Replacing the long-range repulsion in a C₈H₆ cation with two triangles by a short-range lower bound

The neutral parent is C₈H₆, with the SMILES C=CC1=CC1=C1C=C1. Its eight carbons, numbered in that order, have one π orbital each, and the nine bonds are 1–2–…–8, 3–5 and 6–8. The Hamiltonian is H = −t Σ hᵢⱼ + U Σ nᵢ↑nᵢ↓ + Σ Vᵢⱼ(nᵢ − 1)(nⱼ − 1), where hᵢⱼ = Σσ (c†ᵢσ cⱼσ + h.c.) hops along a bond. Here t = 2.4 eV and U = 11.13 eV. The geometry is idealized as flat, with bonds of 1.4 Å, regular rings, radial bonds from the rings and 120° angles in the chains; 1–2–3–5 and 3–5–6–7 are trans. The last sum has each pair of atoms once. At r Å apart, Vᵢⱼ is the Mataga–Nishimoto form U/(1 + Ur/14.4) rounded to 0.01 eV, which at the shortest distances gives 5.35 eV at 1.40 Å, 3.87 eV at 2.425 Å and 3.60 eV at 2.705 Å.

E₀ is the lowest energy of this finite Pariser–Parr–Pople model with seven π electrons. How much of the repulsion can a short-range model keep, while staying below it as an operator?

Bounds are rounded outwards (lower ones down, upper ones up), and the uniform repulsion W is rounded down. Errors come from the printed numbers.

Up to one-body terms the repulsion is ½Σᵢⱼ Vᵢⱼnᵢnⱼ, with Vᵢᵢ = U. Its rows are:
atom 1: 11.13, 5.35, 3.87, 3.10, 2.81, 2.26, 1.85, 1.96
atom 2: 5.35, 11.13, 5.35, 3.60, 3.60, 2.81, 2.21, 2.41
atom 3: 3.87, 5.35, 11.13, 5.35, 5.35, 3.60, 2.68, 2.81
atom 4: 3.10, 3.60, 5.35, 11.13, 5.35, 3.60, 2.81, 2.68
atom 5: 2.81, 3.60, 5.35, 5.35, 11.13, 5.35, 3.60, 3.60
atom 6: 2.26, 2.81, 3.60, 3.60, 5.35, 11.13, 5.35, 5.35
atom 7: 1.85, 2.21, 2.68, 2.81, 3.60, 5.35, 11.13, 5.35
atom 8: 1.96, 2.41, 2.81, 2.68, 3.60, 5.35, 5.35, 11.13

Put xᵢ = nᵢ − ρᵢ, with ρ = (0.89, 1.01, 0.83, 0.82, 0.92, 0.91, 0.81, 0.81) rounded from the density of H's numerical ground state and adjusted so that Σxᵢ = 0; all eigenvalues below are on such neutral vectors. If V − W is positive semidefinite on them, dropping ½x·(V − W)x can only lower the energy. This is Onsager's argument, and it leaves the repulsion W and a one-body potential. The simpler model's ground state, tried in the full H, also gives an upper bound. A uniform on-site W can be as large as V's least eigenvalue, 4.724 eV, whose charge pattern is (0.11, −0.30, 0.47, 0.05, −0.59, 0.54, −0.13, −0.14). With W = 4.72 eV, the dropped term's mean in H's numerical ground state is spread over V's eigenvectors as follows.

eigenvalue v | ⟨x²⟩ along it | ½(v − 4.72)⟨x²⟩
4.724 | 0.5483 | 0.001
4.982 | 0.5505 | 0.072
5.748 | 0.5268 | 0.271
6.191 | 0.3720 | 0.274
6.286 | 0.4572 | 0.358
9.780 | 0.1588 | 0.402
14.198 | 0.0901 | 0.427

A small semidefinite program then chooses, for each of three ranges, a W that is positive semidefinite on neutral vectors and makes that mean nearly least, and V − W ⪰ 0 is checked exactly after rounding. The table has each entry where some W isn't 0.

atom or pair | V | W on-site | W up to one bond | W up to two bonds
1 | 11.13 | 6.79 | 6.07 | 8.72
2 | 11.13 | 3.85 | 5.87 | 7.66
3 | 11.13 | 4.85 | 6.76 | 6.95
4 | 11.13 | 5.41 | 7.33 | 7.05
5 | 11.13 | 4.68 | 5.28 | 7.79
6 | 11.13 | 4.60 | 7.25 | 8.86
7 | 11.13 | 5.67 | 8.96 | 9.52
8 | 11.13 | 5.71 | 9.27 | 9.60
1–2 | 5.35 | 0 | 0.34 | 2.49
2–3 | 5.35 | 0 | 0.98 | 1.55
3–4 | 5.35 | 0 | 1.47 | 1.36
3–5 | 5.35 | 0 | 0.83 | 1.63
4–5 | 5.35 | 0 | 0.86 | 1.69
5–6 | 5.35 | 0 | 0.60 | 2.56
6–7 | 5.35 | 0 | 2.49 | 3.56
6–8 | 5.35 | 0 | 2.58 | 3.52
7–8 | 5.35 | 0 | 3.46 | 3.92
1–3 | 3.87 | 0 | 0 | 0.62
2–4 | 3.60 | 0 | 0 | 0.05
2–5 | 3.60 | 0 | 0 | 0.28
3–6 | 3.60 | 0 | 0 | 0.41
4–6 | 3.60 | 0 | 0 | 0.50
5–7 | 3.60 | 0 | 0 | 1.23
5–8 | 3.60 | 0 | 0 | 1.22

Each interacting model's energy is certified by Cholesky factorization in every spin sector, in about 1.9 s. The best determinant found gives −16.607 eV, which is 1.562 eV above the last row's upper bound. Errors are measured from that bound, as shares of this correlation energy.

W | largest eigenvalue of V − W | dropped term's mean in H's state | Σ⟨nᵢ↑nᵢ↓⟩ in the simpler model | E₀ ≥ | E₀ ≤ | lower bound's error
none (Hartree) | 14.20 | 8.185 | 1.51 | −28.019 | −16.322 | 631%
uniform on-site | 9.48 | 1.805 | 1.03 | −20.092 | −18.024 | 123%
on-site | 8.96 | 1.240 | 0.98 | −19.493 | −18.064 | 85%
up to one bond | 4.80 | 0.384 | 0.95 | −18.577 | −18.141 | 26%
up to two bonds | 0.47 | 0.117 | 0.94 | −18.288 | −18.168 | 7.6%
all of V | 0.00 | 0.000 | 0.93 | −18.170 | −18.169 | –

Cutting V off in the fluctuations x, while keeping the one-body potential, isn't safe. Taking U alone or U and the bonds' Vᵢⱼ as W leaves least eigenvalues of −6.41 and −8.93 eV in V − W, and gives energies of about −12.528 and −17.949 eV, both above E₀.